CH₃ torsion in thioacetamide: the A–E splitting

The CH₃ group of thioacetamide (SMILES CC(N)=S) turns about its C–C bond. In cm⁻¹, on 2π-periodic functions,

H = −5.47 d²/dφ² + V, V = 73(1 − cos 3φ)/2 − 18(1 − cos 6φ)/2.

V was fitted to MP2/def2-TZVP energies along a relaxed scan, and F = 5.47 comes from the reduced moment of inertia; the rounded numbers define H.

H mixes the waves exp(imφ) only within a class of m modulo 3. Let E_A and E_E be the lowest levels for m ≡ 0 and m ≡ 1, and bound δ = E_E − E_A. All claims are about this model, not about experiment.

Bounds, including derived ones, are rounded outwards (lower ones down, upper ones up). Widths, ratios and the difference of two Ritz values come from the printed numbers.

With c = cos 3φ, V = 18.5 − 36.5c + 18c² ≥ 0. The positive function exp(bc) has local energy Hψ/ψ = V + 49.23(bc − b²(1 − c²)). At b = 0.3 that is 14.0693 − 21.731c + 22.4307c², least at c = 0.484, so by Barta's inequality both levels are at least 8.80.

In plane waves the diagonal is 5.47m² + 27.5, and m is coupled to m ± 3 by −18.25 and to m ± 6 by 4.5. For E_E keep the 3 waves m = −2, 1, 4, whose diagonal entries are 49.38, 32.97, 115.02. The lowest eigenvector of this block is about (0.499, 0.855, 0.140), and gives E_E ≤ 19.347.

Since V ≥ 0 and E_E ≤ 19.4, on the omitted waves H − E_E is at least the diagonal matrix 5.47m² − 19.4, which is 117.35 at m = −5, 248.63 at m = 7, 330.68 at m = −8 and 527.6 at m = 10, and larger beyond. Eliminating them (a Schur complement) therefore takes at most Σₘ H_am H_mb/(5.47m² − 19.4) from the block, as a matrix in a and b. The corners lose 18.25²/117.35 + 4.5²/330.68 = 2.8994 at m = −2 and 18.25²/248.63 + 4.5²/527.6 = 1.3780 at m = 4; the off-diagonal entries beside them lose −0.700 and −0.330, and the diagonal loses 0.254 at m = 1. With 19.069 subtracted from its diagonal, the lowered block has the positive pivots 27.41, 2.411, 0.014. So E_E ≥ 19.069.

Keeping more waves of least |m| in each class gives:

waves | E_A | E_E | δ | width/final δ | time
1 | [−4, 28] | ≤ 33.0 | no bound | – | 2 ms
3 | [17.0996, 17.1111] | [19.069, 19.347] | [1.95, 2.25] | 0.15 | 8 ms
5 | [17.1009, 17.1070] | [19.1295, 19.1384] | [2.022, 2.038] | 0.0079 | 20 ms
7 | [17.101297, 17.101308] | [19.130114, 19.130214] | [2.02880, 2.02892] | 5.9×10⁻⁵ | 20 ms

With 1 wave the omitted floor, 21.88 at |m| = 2, is not above the rounded upper bound 33, so E_E has no Schur bound. Barta's bound misses E_A by 8.3, or 4.1 times δ, and the Schur bound overtakes it with 3 waves. The two levels' brackets separate with 3 waves. The difference of two Ritz values is no bound: with 1 wave it is 5.0. For thioacetamide the splitting is 60.821 to 60.826 GHz, 0.371 of the free rotor's value 5.47 cm⁻¹.

Changing one thing at a time:

change | waves | E_A | δ | lower end/2.02880
CD₃ (F = 2.85) | 9 | [12.559, 12.560] | [0.3517, 0.3518] | 0.173
CT₃ (F = 1.98) | 9 | [10.258, 10.259] | [0.1012, 0.1013] | 0.0499
cos 6φ term dropped | 7 | [25.196, 25.197] | [1.83443, 1.83445] | 0.904
coefficient 73 lowered to 62 | 7 | [14.183, 14.184] | [2.488, 2.489] | 1.23
coefficient 73 raised to 84 | 9 | [19.777, 19.778] | [1.651, 1.652] | 0.814

Without the term in cos 6φ H is Mathieu's operator with q = 73/49.23 ≈ 1.48284. The deep-well formula 295.38·√(2/π)·q^(3/4)·exp(−4√q) gives 2.428, which is 1.32 times the certified 1.83443.

Gaps and ratios use the printed bounds unless stated. Intermediate decimals and uncertified values are each rounded from full precision. The final splitting is the row with 7 waves.